One electron on the bare nuclei of C₆H₇N (SMILES C=Cc1ccc[nH]1)

The 14 nuclei of C₆H₇N are fixed by this idealized Z-matrix, in bohr and degrees:
C1
C2 C1 2.55
C3 C2 2.65 C1 122
C4 C3 2.6 C2 135 C1 0
C5 C4 2.7 C3 108 C2 180
C6 C5 2.6 C4 107 C3 0
N7 C6 2.6 C5 108 C4 0
H8 C1 2.05 C2 120 C3 180
H9 C1 2.05 C2 123 C3 0
H10 C2 2.05 C1 119 H8 0
H11 C4 2.05 C3 126 C2 0
H12 C5 2.05 C4 127 C3 180
H13 C6 2.05 C5 131 C4 180
H14 N7 1.9 C3 125 C2 0
One nonrelativistic electron in ℝ³ has H = −½Δ − Σ Zᵢ/rᵢ in atomic units. We enclose the deepest levels of this ion, C₆H₇N⁴⁹⁺.

Bounds are rounded outwards (lower ones down, upper ones up). Percentages come from the printed numbers.

Near a nucleus Z, the other 13 attract by Φ + U₁ + U₂ + …, where the multipole Uₗ has the angular mean square (Mₗrˡ)²/(2l+1), so M₁ is the field. Its 1s level should be near e = −Z²/2 − Φ. Distances are shown rounded, but all sums use them unrounded.
C1: Φ = 6/2.55 + 6/4.55 + 6/5.85 + 6/8.39 + 6/8.81 + 7/6.87 + 2×1/2.05 + 1/3.97 + 1/5.78 + 1/10.1 + 1/10.7 + 1/7.54 ≈ 8.838, so e ≈ −26.838. The fields, 0.92 from C2, 0.29 from C3, 0.24 from H8, 0.24 from H9 and 9 more, combine to M₁ = 1.46; M₂ = 0.469 and M₃ = 0.210.
C2: Φ = 6/2.55 + 6/2.65 + 6/4.85 + 6/6.92 + 6/6.73 + 7/4.51 + 1/3.99 + 1/4.05 + 1/2.05 + 1/5.68 + 1/8.87 + 1/8.50 + 1/5.000 ≈ 10.758, so e ≈ −28.758. The fields, 0.92 from C1, 0.85 from C3, 0.34 from N7, 0.26 from C4 and 9 more, combine to M₁ = 1.18; M₂ = 0.591 and M₃ = 0.264.
C3: Φ = 6/4.55 + 6/2.65 + 6/2.6 + 6/4.29 + 6/4.26 + 7/2.61 + 1/6.40 + 1/5.10 + 1/4.06 + 1/4.15 + 1/6.27 + 1/6.19 + 1/4.01 ≈ 12.788, so e ≈ −30.788. The fields, 1.0 from N7, 0.89 from C4, 0.85 from C2, 0.33 from C6 and 9 more, combine to M₁ = 0.637; M₂ = 0.704 and M₃ = 0.294.
C4: Φ = 6/5.85 + 6/4.85 + 6/2.6 + 6/2.7 + 6/4.26 + 7/4.19 + 1/7.89 + 1/5.43 + 1/6.58 + 1/2.05 + 1/4.26 + 1/6.28 + 1/6.02 ≈ 11.380, so e ≈ −29.380. The fields, 0.89 from C3, 0.82 from C5, 0.40 from N7, 0.33 from C6 and 9 more, combine to M₁ = 1.61; M₂ = 0.527 and M₃ = 0.228.
C5: Φ = 6/8.39 + 6/6.92 + 6/4.29 + 6/2.7 + 6/2.6 + 7/4.21 + 1/10.4 + 1/8.13 + 1/8.25 + 2×1/4.24 + 1/2.05 + 1/6.04 ≈ 10.641, so e ≈ −28.641. The fields, 0.89 from C6, 0.82 from C4, 0.40 from N7, 0.33 from C3 and 9 more, combine to M₁ = 1.74; M₂ = 0.501 and M₃ = 0.226.
C6: Φ = 6/8.81 + 6/6.73 + 2×6/4.26 + 6/2.6 + 7/2.6 + 1/10.6 + 1/9.14 + 1/7.44 + 1/6.24 + 1/4.15 + 1/2.05 + 1/4.01 ≈ 10.864, so e ≈ −28.864. The fields, 1.0 from N7, 0.89 from C5, 0.33 from C4, 0.33 from C3 and 9 more, combine to M₁ = 1.81; M₂ = 0.541 and M₃ = 0.261.
N7: Φ = 6/6.87 + 6/4.51 + 6/2.61 + 6/4.19 + 6/4.21 + 6/2.6 + 1/8.50 + 1/7.68 + 1/4.89 + 1/6.18 + 1/6.19 + 1/4.06 + 1/1.9 ≈ 11.216, so e ≈ −35.716. The fields, 0.89 from C6, 0.88 from C3, 0.34 from C4, 0.34 from C5 and 9 more, combine to M₁ = 1.54; M₂ = 0.555 and M₃ = 0.256.

Cutting space into disjoint balls and their exterior, with Neumann conditions, lowers every level. For a nucleus alone in a ball of radius d, the slopes of hydrogen's regular s and p solutions at Zd give floors, in units of Z²: N (d = 0.8) has its first two levels above −0.503×49 and −0.181×49; C (d = 0.9) has its first two levels above −0.504×36 and −0.183×36; H (d = 0.6) has no level under −2.557. In C3's ball the others attract by at most Σ Z/(distance − 0.9) ≈ 6/3.65 + 6/1.75 + 6/1.7 + 6/3.39 + 6/3.36 + 7/1.71 + 1/5.50 + 1/4.20 + 1/3.16 + 1/3.25 + 1/5.37 + 1/5.29 + 1/3.11, which rounds up to 18.0. The exterior's potential is harmonic, so it is lowest on some ball's surface. For each ball, here are that attraction, the floors under its first two levels, and the floor under the potential on its surface.
ball | others | first | second | surface
C1 | 11.9 | −30.1 | −18.5 | −18.6
C2 | 14.8 | −33.0 | −21.4 | −21.5
C3 | 18.0 | −36.2 | −24.6 | −24.7
C4 | 15.6 | −33.8 | −22.2 | −22.3
C5 | 14.6 | −32.8 | −21.2 | −21.3
C6 | 15.1 | −33.3 | −21.7 | −21.8
N7 | 14.9 | −39.6 | −23.8 | −23.7
H14 (the worst H) | 14.4 | −17.0 | – | −16.1
So at most 7 levels lie under ρ = −24.7, set by C3's surface, and the ground energy is at least −39.6, against −1250 for the united atom.

With that count, Temple's lower bound lies about σ²/(−24.7 − e) under the energy of a trial function with variance σ². A plain 1s has σ² ≈ M₁²/Z² + 9M₂²/2Z⁴ + 45M₃²/Z⁶. The factor 1 + Σ Uₗ(1/(lZ²) + r/((l+1)Z)), over l ≤ L, cancels those multipoles and gains about 9M₁²/4Z⁴ + 15M₂²/2Z⁶ + 525M₃²/8Z⁸.
C1: σ² ≈ 1.46²/36 + 0.469²/288 + 0.210²/1037 ≈ 0.060, and with every remainder bounded it is at most 0.061, costing 0.061/2.14 = 0.029. Polarizing gains 0.0037 + 3.5×10⁻⁵ + 1.7×10⁻⁶, and leaves σ² ≤ 0.0014, 0.00021, 0.00015 for L = 1, 2, 3.
C2: σ² ≈ 1.18²/36 + 0.591²/288 + 0.264²/1037 ≈ 0.040, and with every remainder bounded it is at most 0.041, costing 0.041/4.06 = 0.010. Polarizing gains 0.0024 + 5.6×10⁻⁵ + 2.7×10⁻⁶, and leaves σ² ≤ 0.0015, 0.00016, 6.9×10⁻⁵ for L = 1, 2, 3.
C3: σ² ≈ 0.637²/36 + 0.704²/288 + 0.294²/1037 ≈ 0.013, and with every remainder bounded it is at most 0.014, costing 0.014/6.09 = 0.0023. Polarizing gains 0.00070 + 8.0×10⁻⁵ + 3.4×10⁻⁶, and leaves σ² ≤ 0.0020, 0.00012, 2.0×10⁻⁵ for L = 1, 2, 3.
C4: σ² ≈ 1.61²/36 + 0.527²/288 + 0.228²/1037 ≈ 0.073, and with every remainder bounded it is at most 0.074, costing 0.074/4.68 = 0.016. Polarizing gains 0.0045 + 4.5×10⁻⁵ + 2.0×10⁻⁶, and leaves σ² ≤ 0.0015, 0.00025, 0.00019 for L = 1, 2, 3.
C5: σ² ≈ 1.74²/36 + 0.501²/288 + 0.226²/1037 ≈ 0.085, and with every remainder bounded it is at most 0.085, costing 0.085/3.94 = 0.022. Polarizing gains 0.0053 + 4.0×10⁻⁵ + 2.0×10⁻⁶, and leaves σ² ≤ 0.0016, 0.00030, 0.00024 for L = 1, 2, 3.
C6: σ² ≈ 1.81²/36 + 0.541²/288 + 0.261²/1037 ≈ 0.092, and with every remainder bounded it is at most 0.093, costing 0.093/4.16 = 0.022. Polarizing gains 0.0057 + 4.7×10⁻⁵ + 2.7×10⁻⁶, and leaves σ² ≤ 0.0018, 0.00037, 0.00029 for L = 1, 2, 3.
N7: σ² ≈ 1.54²/49 + 0.555²/534 + 0.256²/2614 ≈ 0.049, and with every remainder bounded it is at most 0.050, costing 0.050/11.0 = 0.0045. Polarizing gains 0.0022 + 2.0×10⁻⁵ + 7.5×10⁻⁷, and leaves σ² ≤ 0.00075, 7.3×10⁻⁵, 4.3×10⁻⁵ for L = 1, 2, 3.

Lehmann's method treats the 7 functions together: if (H−λ)(H−ρ) is negative on the span of m of them, m levels lie between λ and ρ. Terms between sites are bounded by Cauchy–Schwarz. This and Ritz's upper bounds take 1.1 s of interval arithmetic. The table has each level's enclosure without polarization, its widths before rounding as L grows, and the best enclosure.
level | near | L=0 | widths at L=1, 2, 3 | best | width/Φ
1 | N7 | [−35.7202, −35.7157] | 7×10⁻⁵, 6×10⁻⁶, 3×10⁻⁶ | [−35.717958, −35.717954] | 4×10⁻⁵%
2 | C3 | [−30.7900, −30.7877] | 0.0003, 2×10⁻⁵, 4×10⁻⁶ | [−30.788574, −30.788569] | 4×10⁻⁵%
3 | C4 | [−29.397, −29.380] | 0.0003, 5×10⁻⁵, 4×10⁻⁵ | [−29.38508, −29.38503] | 0.0004%
4 | C6 | [−28.887, −28.864] | 0.0004, 9×10⁻⁵, 7×10⁻⁵ | [−28.86991, −28.86983] | 0.0007%
5 | C2 | [−28.7678, −28.7578] | 0.0004, 4×10⁻⁵, 2×10⁻⁵ | [−28.76033, −28.76031] | 0.0002%
6 | C5 | [−28.663, −28.640] | 0.0004, 7×10⁻⁵, 6×10⁻⁵ | [−28.64603, −28.64596] | 0.0007%
7 | C1 | [−26.866, −26.837] | 0.0006, 9×10⁻⁵, 6×10⁻⁵ | [−26.84159, −26.84152] | 0.0008%

The C levels spread over at least 3.94, from C3 up to C1. To more digits C6's e is in [−28.8640559, −28.8640558], so level 4 lies between 0.00577 and 0.00586 below it. The balls' −39.6 was 11% too low.